Adsorbed layer on the rectangular lattice, with V₁, V₂, V₄, V₅ and V₆

The infinite rectangular lattice consists of the integer points (x, y), with metric R² = x² + 2y². Each site has an occupation n = 0 or 1, and H = Σ V nᵢnⱼ, counting each pair once, with couplings labelled by symmetry class. The particles model adatoms on the hollow sites of an fcc(110) face, ignoring any lower symmetry of the substrate.

class | R² | example | pairs per site
1 | 1 | (0,0) to (1,0) | 1
2 | 2 | (0,0) to (0,1) | 1
4 | 4 | (0,0) to (2,0) | 1
5 | 6 | (0,0) to (2,1) | 2
6 | 8 | (0,0) to (0,2) | 1

Bound the least energy per site E₀ at each coverage θ from 0 to 1/2, for (V₁, V₂, V₄, V₅, V₆) = (−3, 1, 3, 3, 1), (12, 13, 3, 10, 12), (6, 4, 4, 1, −2), (5, 3, 5, 3, 4), (3, 1, 2, 1, 1), (10, −5, 4, −2, 10), (12, 1, 6, 6, −5), (5, 2, 3, 1, 2) and (20, 4, 7, 7, 5).

With spatial averages θ = ⟨n⟩ and P = ⟨nᵢnⱼ⟩, the energy per site is E = V₁P₁ + V₂P₂ + V₄P₄ + 2V₅P₅ + V₆P₆. An inequality that holds in every state of a small cluster can be averaged over all the cluster's symmetry images. That makes it a linear constraint on these moments in any configuration, periodic or not. Below, a, b, c, … are the values on a cluster's sites, in order, and brackets give the classes of their pairs. Coexisting domains of two structures attain the chord between their points (θ, E). Kanamori's method proves a chord to be E₀ by writing E minus the chord as a sum of nonnegative terms.

For (−3, 1, 3, 3, 1), E = −3P₁ + P₂ + 3P₄ + 6P₅ + P₆. A search of periodic cells suggests these structures, with moments (θ, P₁, P₂, P₄, P₅, P₆):
I: the empty lattice; (0, 0, 0, 0, 0, 0); E = 0
II: particles only at (0,0), (1,2), with periods (2,2), (2,−2) (8-site cell); (1/4, 1/8, 0, 0, 0, 0); E = −3/8
III: particles only where 3x + 2y ≡ 0, 1, 3, 10 mod 12 (12-site cell); (1/3, 1/6, 1/6, 0, 0, 0); E = −1/3
IV: particles only where x ≡ 0, 1 mod 4 (4-site cell); (1/2, 1/4, 1/2, 0, 0, 1/2); E = 1/4

On the straight row a (0,0), b (1,0), c (2,0) [ab, bc in class 1; ac in 4], the integer N = a−b+c has ⟨N⟩ = θ and ⟨N²⟩ = 3θ − 4P₁ + 2P₄, so N(N−1) ≥ 0 gives L₁ = θ − 2P₁ + P₄ ≥ 0.
Chord I–II is exact, as E + (3/2)θ = (3/2)L₁ + P₂ + (3/2)P₄ + 6P₅ + P₆ ≥ 0.
On the rectangle a (0,0), b (2,0), c (0,1), d (2,1) [ac, bd in 2; ab, cd in 4; ad, bc in 5], N = a+b+c+d has ⟨N⟩ = 4θ and ⟨N²⟩ = 4θ + 4P₂ + 4P₄ + 4P₅, so (N−1)(N−2) ≥ 0 gives L₂ = 1 − 4θ + 2P₂ + 2P₄ + 2P₅ ≥ 0.
Chord II–III is exact, as E − ((1/2)θ − 1/2) = (3/2)L₁ + (1/2)L₂ + (1/2)P₄ + 5P₅ + P₆ ≥ 0.
On (0,0), (2,1), (0,2) [ab, bc in 5; ac in 6], (a+b+c−1)(a+b+c−2) ≥ 0 gives L₃ = 1 − 3θ + 2P₅ + P₆ ≥ 0.
Chord III–IV is exact, as E − ((7/2)θ − 3/2) = (3/2)L₁ + (1/2)L₂ + L₃ + (1/2)P₄ + 3P₅ ≥ 0.

So at chemical potential μ the ground state has θ = 1/4 for −3/2 < μ < 1/2 and θ = 1/3 for 1/2 < μ < 7/2. A linear program at fixed θ also bounds E₀, starting from the range that the one-site moment leaves each term alone (Fréchet's inequalities). The table gives its bound at the θ of II, III and IV as larger clusters are admitted, and the worst gap there, relative to the 7/4 by which IV beats a random arrangement with the same θ, which has E = 2.

θ | 1/4 | 1/3 | 1/2 | gap
each term alone (Fréchet) | −3/4 | −1 | −3/2 | 100%
plus L on ≤ 3 sites | −3/8 | −1/2 | −1/4 | 29%
plus L on ≤ 4 sites | −3/8 | −1/3 | 1/4 | 0

For (12, 13, 3, 10, 12), E = 12P₁ + 13P₂ + 3P₄ + 20P₅ + 12P₆. The candidates are:
I: θ = 0, E = 0
V: particles only where x − y ≡ 0 mod 4 (4-site cell); (1/4, 0, 0, 0, 0, 0); E = 0
VI: particles only where 3x + 2y ≡ 0, 1 mod 6 (6-site cell); (1/3, 0, 0, 1/3, 0, 0); E = 1
VII: particles only where x + y ≡ 0 mod 2 (2-site cell); (1/2, 0, 0, 1/2, 0, 1/2); E = 15/2

Chord I–V is exact, as E = 12P₁ + 13P₂ + 3P₄ + 20P₅ + 12P₆ ≥ 0.
On a (0,−1), b (0,0), c (2,0), d (0,1) [ab, bd in 2; bc in 4; ac, cd in 5; ad in 6], N = a+b+c+d has ⟨N⟩ = 4θ and ⟨N²⟩ = 4θ + 4P₂ + 2P₄ + 4P₅ + 2P₆, so (N−1)(N−2) ≥ 0 gives L₄ = 1 − 4θ + 2P₂ + P₄ + 2P₅ + P₆ ≥ 0.
Chord V–VI is exact, as E − (12θ − 3) = 3L₄ + 12P₁ + 7P₂ + 14P₅ + 9P₆ ≥ 0.
On (0,0), (0,1), (0,2) [ab, bc in 2; ac in 6], (a+b+c−1)(a+b+c−2) ≥ 0 gives L₅ = 1 − 3θ + 2P₂ + P₆ ≥ 0.
Chord VI–VII is exact, as E − (39θ − 12) = 7L₃ + 3L₄ + 2L₅ + 12P₁ + 3P₂ ≥ 0.
So θ = 1/4 for 0 < μ < 12 and θ = 1/3 for 12 < μ < 39. At θ = 1/2 the linear program's bound, with Fréchet's inequalities always kept, drops from 15/2 to 19/4 without L₃ and 13/2 without L₅. No other single L matters there.

For (6, 4, 4, 1, −2), E = 6P₁ + 4P₂ + 4P₄ + 2P₅ − 2P₆. The candidates are:
I: θ = 0, E = 0
VIII: particles only at (0,0), (3,1), with periods (0,2), (4,0) (8-site cell); (1/4, 0, 0, 0, 0, 1/4); E = −1/2
IX: particles only where 2x + 3y ≡ 0, 1 mod 6 (6-site cell); (1/3, 0, 0, 0, 1/6, 1/3); E = −1/3
VII: θ = 1/2, E = 1

On (0,0), (0,2) [in class 6], L₆ = ⟨b(1−a)⟩ = θ − P₆ ≥ 0.
Chord I–VIII is exact, as E + 2θ = 2L₆ + 6P₁ + 4P₂ + 4P₄ + 2P₅ ≥ 0.
Chord VIII–IX is exact, as E − (2θ − 1) = L₂ + 2L₆ + 6P₁ + 2P₂ + 2P₄ ≥ 0.
On the sites of L₁, (a+b+c−1)(a+b+c−2) ≥ 0 gives L₇ = 1 − 3θ + 2P₁ + P₄ ≥ 0.
Chord IX–VII is exact, as E − (8θ − 3) = L₂ + 2L₆ + 2L₇ + 2P₁ + 2P₂ ≥ 0.
So θ = 1/4 for −2 < μ < 2 and θ = 1/3 for 2 < μ < 8. At θ = 1/2 the linear program's bound drops from 1 to 0 without L₇. No other single L matters there.

For (5, 3, 5, 3, 4), E = 5P₁ + 3P₂ + 5P₄ + 6P₅ + 4P₆. The candidates are:
I: θ = 0, E = 0
V: θ = 1/4, E = 0
X: particles only where 3x + 2y ≡ 0, 2, 5, 7 mod 12 (12-site cell); (1/3, 1/12, 1/6, 0, 0, 0); E = 11/12
XI: particles only where 3x + 2y ≡ 0, 1, 2, 3 mod 10 (10-site cell); (2/5, 1/10, 1/5, 0, 1/10, 0); E = 17/10
XII: particles only where x − y ≡ 0, 1 mod 4 (4-site cell); (1/2, 1/4, 1/4, 0, 1/4, 0); E = 7/2

Chord I–V is exact, as E = 5P₁ + 3P₂ + 5P₄ + 6P₅ + 4P₆ ≥ 0.
On a (0,−1), b (−2,0), c (−1,0), d (0,0), e (1,0), f (2,0), g (0,1), add these lines, whose means follow the arrows:
  −(a + b + c + e + f + g) − 2d → −8θ
  bc + cd + de + ef → 4P₁
  ad + dg → 2P₂
  bd + ce + df → 3P₄
  ab + af + bg + fg → 4P₅
  ag → P₆
Over 2⁷ states the least sum is −2, so L₈ = 2 − 8θ + 4P₁ + 2P₂ + 3P₄ + 4P₅ + P₆ ≥ 0.
Chord V–X is exact, as E − (11θ − 11/4) = (1/4)L₂ + (5/4)L₈ + (3/4)P₄ + (1/2)P₅ + (11/4)P₆ ≥ 0.
Chord X–XI is exact, as E − ((47/4)θ − 3) = (1/4)L₂ + (1/4)L₃ + (5/4)L₈ + (3/4)P₄ + (5/2)P₆ ≥ 0.
Chord XI–XII is exact, as E − (18θ − 11/2) = L₂ + (3/2)L₃ + (1/2)L₄ + (5/2)L₇ + 2P₆ ≥ 0.
So θ = 1/4 for 0 < μ < 11, θ = 1/3 for 11 < μ < 47/4 and θ = 2/5 for 47/4 < μ < 18. At θ = 1/2 the linear program's bound drops from 7/2 to 11/4 without L₃ and 23/8 without L₇. No other single L matters there.

For (3, 1, 2, 1, 1), E = 3P₁ + P₂ + 2P₄ + 2P₅ + P₆. The candidates are:
I: θ = 0, E = 0
V: θ = 1/4, E = 0
XIII: particles only where x − y ≡ 0 mod 3 (3-site cell); (1/3, 0, 0, 0, 1/6, 0); E = 1/3
XI: θ = 2/5, E = 7/10
VII: θ = 1/2, E = 3/2

Chord I–V is exact, as E = 3P₁ + P₂ + 2P₄ + 2P₅ + P₆ ≥ 0.
Chord V–XIII is exact, as E − (4θ − 1) = (1/2)L₈ + P₁ + (1/2)P₄ + (1/2)P₆ ≥ 0.
Chord XIII–XI is exact, as E − ((11/2)θ − 3/2) = (1/2)L₇ + (1/2)L₈ + (1/2)P₆ ≥ 0.
Chord XI–VII is exact, as E − (8θ − 5/2) = (1/2)L₃ + (1/2)L₄ + (3/2)L₇ ≥ 0.
So θ = 1/4 for 0 < μ < 4, θ = 1/3 for 4 < μ < 11/2 and θ = 2/5 for 11/2 < μ < 8. At θ = 1/2 the linear program's bound drops from 3/2 to 5/4 without L₃ and 1 without L₇. No other single L matters there.

For (10, −5, 4, −2, 10), E = 10P₁ − 5P₂ + 4P₄ − 4P₅ + 10P₆. The candidates are:
I: θ = 0, E = 0
XIV: particles only at (0,0), (0,3), with periods (2,2), (2,−2) (8-site cell); (1/4, 0, 1/8, 0, 1/8, 0); E = −9/8
XV: particles only where 2x − y ≡ 0, 1 mod 6 (6-site cell); (1/3, 0, 1/6, 0, 1/12, 0); E = −7/6
XVI: particles only where 2x − y ≡ 0, 1 mod 5 (5-site cell); (2/5, 0, 1/5, 1/5, 1/5, 0); E = −1
XVII: particles only where 2x + y ≡ 0, 1 mod 4 (4-site cell); (1/2, 0, 1/4, 1/2, 1/4, 0); E = −1/4

On the sites of L₅, (a−b+c)(a−b+c−1) ≥ 0 gives L₉ = θ − 2P₂ + P₆ ≥ 0.
On the sites of L₃, (a−b+c)(a−b+c−1) ≥ 0 gives L₁₀ = θ − 2P₅ + P₆ ≥ 0.
Chord I–XIV is exact, as E + (9/2)θ = (5/2)L₉ + 2L₁₀ + 10P₁ + 4P₄ + (11/2)P₆ ≥ 0.
On the rhombus a (0,−1), b (−1,0), c (1,0), d (0,1) [ab, ac, bd, cd in a further class 3, with R² = 3; bc in 4; ad in 6], N = a+b+c+d has ⟨N⟩ = 4θ and ⟨N²⟩ = 4θ + 2P₄ + 2P₆ + 8P₃, so (N−1)(N−2) ≥ 0 gives 1 − 4θ + P₄ + P₆ + 4P₃ ≥ 0. On a (0,−1), b (0,0), c (1,0), d (2,0), e (0,1) [bc, cd in 1; ab, be in 2; ac, ce in 3; bd in 4; ad, de in 5; ae in 6], N = b+c+d−a−e has ⟨N⟩ = θ and ⟨N²⟩ = 5θ + 4P₁ − 4P₂ + 2P₄ − 4P₅ + 2P₆ − 4P₃, so N(N−1) ≥ 0 gives 2θ + 2P₁ − 2P₂ + P₄ − 2P₅ + P₆ − 2P₃ ≥ 0. Adding these two with weights 1 and 2 cancels P₃ and leaves L₁₁ = 1 + 4P₁ − 4P₂ + 3P₄ − 4P₅ + 3P₆ ≥ 0.
Chord XIV–XV is exact, as E − (−(1/2)θ − 1) = (1/2)L₉ + L₁₁ + 6P₁ + P₄ + (13/2)P₆ ≥ 0.
Chord XV–XVI is exact, as E − ((5/2)θ − 2) = L₇ + (1/2)L₉ + L₁₁ + 4P₁ + (13/2)P₆ ≥ 0.
Chord XVI–XVII is exact, as E − ((15/2)θ − 4) = 4L₇ + (5/2)L₉ + 2L₁₀ + 2P₁ + (11/2)P₆ ≥ 0.
So θ = 1/4 for −9/2 < μ < −1/2, θ = 1/3 for −1/2 < μ < 5/2 and θ = 2/5 for 5/2 < μ < 15/2. At θ = 1/2 the linear program's bound drops from −1/4 to −11/12 without L₇, −7/8 without L₉ and −3/4 without L₁₀. No other single L matters there.

For (12, 1, 6, 6, −5), E = 12P₁ + P₂ + 6P₄ + 12P₅ − 5P₆. The candidates are:
I: θ = 0, E = 0
VIII: θ = 1/4, E = −5/4
XVIII: particles only where x ≡ 0 mod 3 (3-site cell); (1/3, 0, 1/3, 0, 0, 1/3); E = −4/3
VII: θ = 1/2, E = 1/2

Chord I–VIII is exact, as E + 5θ = 5L₆ + 12P₁ + P₂ + 6P₄ + 12P₅ ≥ 0.
On a (0,0), b (1,0), c (2,0), d (0,1), e (1,1), f (2,1), add:
  −(a + c + d + f) → −4θ
  ab + bc + de + ef → 4P₁
  ad + cf − be → P₂
  ac + df → 2P₄
  af + cd → 2P₅
Over 2⁶ states the least sum is −1, so L₁₂ = 1 − 4θ + 4P₁ + P₂ + 2P₄ + 2P₅ ≥ 0.
Chord VIII–XVIII is exact, as E − (−θ − 1) = 5L₆ + L₁₂ + 8P₁ + 4P₄ + 10P₅ ≥ 0.
Chord XVIII–VII is exact, as E − (11θ − 5) = 5L₆ + 4L₇ + L₁₂ + 10P₅ ≥ 0.
So θ = 1/4 for −5 < μ < −1 and θ = 1/3 for −1 < μ < 11. At θ = 1/2 the linear program's bound drops from 1/2 to −1/2 without L₇. No other single L matters there.

For (5, 2, 3, 1, 2), E = 5P₁ + 2P₂ + 3P₄ + 2P₅ + 2P₆. The candidates are:
I: θ = 0, E = 0
V: θ = 1/4, E = 0
XIII: θ = 1/3, E = 1/3
XII: θ = 1/2, E = 9/4

Chord I–V is exact, as E = 5P₁ + 2P₂ + 3P₄ + 2P₅ + 2P₆ ≥ 0.
Chord V–XIII is exact, as E − (4θ − 1) = L₂ + 5P₁ + P₄ + 2P₆ ≥ 0.
On a (0,0), b (1,0), c (2,0), d (0,1), e (2,1), f (0,2), g (1,2), k (2,2), add:
  −(b + g) − 2(a + c + d + e + f + k) → −14θ
  ab + bc + fg + gk → 4P₁
  ad + ce + df + ek → 4P₂
  ac + de + fk → 3P₄
  ae + cd + dk + ef → 4P₅
  af + bg + ck → 3P₆
Over 2⁸ states the least sum is −4, so L₁₃ = 4 − 14θ + 4P₁ + 4P₂ + 3P₄ + 4P₅ + 3P₆ ≥ 0.
Chord XIII–XII is exact, as E − ((23/2)θ − 7/2) = (3/2)L₇ + (1/2)L₁₃ + (1/2)P₆ ≥ 0.
So θ = 1/4 for 0 < μ < 4 and θ = 1/3 for 4 < μ < 23/2. At θ = 1/2 the linear program's bound drops from 9/4 to 31/18 without L₇. No other single L matters there.

For (20, 4, 7, 7, 5), E = 20P₁ + 4P₂ + 7P₄ + 14P₅ + 5P₆. The candidates are:
I: θ = 0, E = 0
V: θ = 1/4, E = 0
XIX: particles only where 2x − y ≡ 0, 1 mod 7 (7-site cell); (2/7, 0, 1/7, 0, 0, 0); E = 4/7
XX: particles only where 3x + 2y ≡ 0, 1, 2, 7 mod 12 (12-site cell); (1/3, 0, 1/12, 1/6, 0, 0); E = 3/2
VII: θ = 1/2, E = 6

Chord I–V is exact, as E = 20P₁ + 4P₂ + 7P₄ + 14P₅ + 5P₆ ≥ 0.
Chord V–XIX is exact, as E − (16θ − 4) = 2L₈ + 12P₁ + P₄ + 6P₅ + 3P₆ ≥ 0.
On the sites of L₄, N = a−b+c+d has ⟨N⟩ = 2θ and ⟨N²⟩ = 4θ − 4P₂ − 2P₄ + 4P₅ + 2P₆, so N(N−1) ≥ 0 gives L₁₄ = θ − 2P₂ − P₄ + 2P₅ + P₆ ≥ 0.
Chord XIX–XX is exact, as E − ((39/2)θ − 5) = (5/2)L₈ + (1/2)L₁₄ + 10P₁ + 3P₅ + 2P₆ ≥ 0.
On a (−1,0), b (2,0), c (0,1), d (1,1) [cd in 1; ac, bd in 3; ad, bc in 5; ab in a further class 7′, with R² = 9], N = a+b+c+d has ⟨N⟩ = 4θ and ⟨N²⟩ = 4θ + 2P₁ + 4P₅ + 4P₃ + 2P₇′, so (N−1)(N−2) ≥ 0 gives 1 − 4θ + P₁ + 2P₅ + 2P₃ + P₇′ ≥ 0. On a (0,−1), b (−2,0), c (0,0), d (1,0), e (0,1) [cd in 1; ac, ce in 2; ad, de in 3; bc in 4; ab, be in 5; ae in 6; bd in 7′], N = a+b−c−d+e has ⟨N⟩ = θ and ⟨N²⟩ = 5θ + 2P₁ − 4P₂ − 2P₄ + 4P₅ + 2P₆ − 4P₃ − 2P₇′, so N(N−1) ≥ 0 gives 2θ + P₁ − 2P₂ − P₄ + 2P₅ + P₆ − 2P₃ − P₇′ ≥ 0. Adding these two cancels P₃ and P₇′ and leaves L₁₅ = 1 − 2θ + 2P₁ − 2P₂ − P₄ + 4P₅ + P₆ ≥ 0.
On a (1,−1), b (−1,0), c (0,0), d (1,0), e (2,0), f (3,0), g (−1,1), k (0,1), l (1,1), m (2,1), o (3,1), p (−1,2), r (0,2), s (1,2), t (2,2), u (3,2), v (1,3), add:
  −(a + v) − 2(b + c + e + f + g + k + m + o + p + r + t + u) − 3(d + s) − 4l → −36θ
  2(cd + de + kl + lm + rs + st) + bc + ef + gk + mo + pr + tu → 18P₁
  ad + bg + fo + gp + ou + sv → 6P₂
  bd + ce + df + gl + km + lo + ps + rt + su → 9P₄
  ab + af + bl + cm + dg + do + ek + fl + gs + kt + lp + lu + mr + os + pv + uv → 16P₅
  al + bp + cr + ds + et + fu + lv → 7P₆
Over 2¹⁷ states the least sum is −10, so L₁₆ = 10 − 36θ + 18P₁ + 6P₂ + 9P₄ + 16P₅ + 7P₆ ≥ 0.
Chord XX–VII is exact, as E − (27θ − 15/2) = L₈ + (1/2)L₁₅ + (1/2)L₁₆ + 6P₁ ≥ 0.
So θ = 1/4 for 0 < μ < 16, θ = 2/7 for 16 < μ < 39/2 and θ = 1/3 for 39/2 < μ < 27.

The searches whose results were kept took 1 s.